Electron capture from hydrogen (n = 3) into N⁶⁺ (n = 14)

An electron in ℝ³ has H = −½Δ − 7/r_A − 1/r_B in atomic units, with A and B fixed R apart. In ξ = (r_A+r_B)/R and η = (r_B−r_A)/R, the level 14oσ of NH⁷⁺ has axial angular momentum m = 0, 2 nodes in ξ and 11 nodes in η, and 15qσ has one more in η (the names are those of the united atom). How close do their energies E come for 50 ≤ R ≤ 80?

Bounds are rounded outwards (lower ones down, upper ones up). Percentages and the tables' bounds on the gap come from the printed numbers.

A's n = 14 parabolic state with n₁ = 2, n₂ = 11 has E ≈ −1/8 − 1/R − 27/R² − 582/R³, and B's n = 3 state with n₂ = 0 has E ≈ −1/18 − 7/R + 63/R² − 504/R³. To order 1/R these uncertified curves meet at 6/(5/72) = 86.4, and with all their terms at 66.7. Their combinations have 11 + 0 = 11 or 12 nodes in η.

With E = −2p²/R², 2r_Ar_B(H−E) is the sum of X = −∂(ξ²−1)∂ + p²(ξ²−1) − 8Rξ on ξ > 1 and Y = −∂(1−η²)∂ + p²(1−η²) − 6Rη on |η| < 1. Both levels use X's third eigenvalue α, with Y's twelfth or 13th β. Those never coincide, so 14oσ and 15qσ can't cross. As α + β grows with p and vanishes at a level, the level is above a trial energy exactly when α + β > 0 there. On Laguerre and Legendre series, X and Y are diagonal plus a sum of squares. Dropping the squares beyond a cut gives exact floors under α and β, and zeroing the coefficients beyond it gives ceilings.
At R = 66.88 and p = 18.24, 14oσ has α ≤ −422.2 and β ≤ 422.1, so α + β ≤ −0.1, and 15qσ has α ≥ −422.26 and β ≥ 422.49, so α + β ≥ 0.23. In Y, 332.7(1−η²) − 401.3η crests at η = −0.60 with the value 453.7, 31.6 above 14oσ's β ≈ 422.1, so the electron has to tunnel from B to A.

At 66.88, cuts at N Laguerre and L Legendre terms give:
N | L | 14oσ | 15qσ | apart by at least | time
4 | 23 | [−0.255, −0.145] | [−0.247, −0.133] | overlap | 10 ms
5 | 26 | [−0.192, −0.148] | [−0.168, −0.142] | overlap | 20 ms
5 | 29 | [−0.1546, −0.1483] | [−0.1542, −0.1472] | overlap | 20 ms
6 | 32 | [−0.14916, −0.14879] | [−0.14892, −0.14856] | overlap | 20 ms
7 | 35 | [−0.148854, −0.148846] | [−0.148632, −0.148623] | 0.000214 | 20 ms
8 | 38 | [−0.148848, −0.148847] | [−0.148625, −0.148624] | 0.000222 | 20 ms

From 50 to 80 the two trade places. The last column has each one's probability (uncertified) of being on B's side of the crest in Y's potential.
R | 14oσ | 15qσ | gap ≤ | on B
50 | [−0.177, −0.176] | [−0.164, −0.163] | 0.014 | 0.76, 0.16
66.5 | [−0.14927, −0.14926] | [−0.14892, −0.14891] | 0.00036 | 0.86, 0.14
66.7 | [−0.14903, −0.14902] | [−0.14878, −0.14877] | 0.00026 | 0.71, 0.29
66.88 | [−0.1488476, −0.1488475] | [−0.1486248, −0.1486247] | 0.000223 | 0.46, 0.54
67 | [−0.14875, −0.14874] | [−0.14851, −0.14850] | 0.00025 | 0.29, 0.71
67.5 | [−0.14843, −0.14842] | [−0.14794, −0.14793] | 0.00050 | 0.04, 0.96
80 | [−0.1432, −0.1431] | [−0.1347, −0.1346] | 0.0086 | <0.01, >0.99

A table says nothing between its rows, but the product RE falls as R grows, by the virial theorem. So on a stretch [x, y] the gap is at least (y × 15qσ's floor at y − x × 14oσ's ceiling at x)/y. For instance,
on [75.5, 80], (75.5×0.1447 − 80×0.1347)/80 ≥ 0.00186;
on [72.6, 75.5], (72.6×0.1459 − 75.5×0.139)/75.5 ≥ 0.00129;
on [70.7, 72.6], (70.7×0.1467 − 72.6×0.1421)/72.6 ≥ 0.000760;
on [66.914, 66.959], (66.914×0.148817 − 66.959×0.14855)/66.959 ≥ 0.000166;
on [66.871, 66.914], (66.871×0.148855 − 66.914×0.148594)/66.914 ≥ 0.000165;
on [66.827, 66.871], (66.827×0.148897 − 66.871×0.148633)/66.871 ≥ 0.000166;
on [52.3, 57.1], (52.3×0.1718 − 57.1×0.156)/57.1 ≥ 0.00135;
on [50, 52.3], (50×0.176 − 52.3×0.162)/52.3 ≥ 0.00626.
32 stretches prove a gap of at least 0.000150, 53 stretches (1.3 s) prove 0.000205, and 112 stretches (2.7 s) prove 0.000220. So the least gap is in [0.000220, 0.000223], which fixes it to 1.4%; its top end is 0.40% of hydrogen's n = 3 binding energy.

The slopes of the two series differ by 6/R² − 180/R³ − 234/R⁴ = 0.000728 at R = 66.9. With that, Landau–Zener theory (no bound) gives even odds of capture in one passage at the radial speed π(0.000223)²/(2 ln 2 × 0.000728) = 0.00015.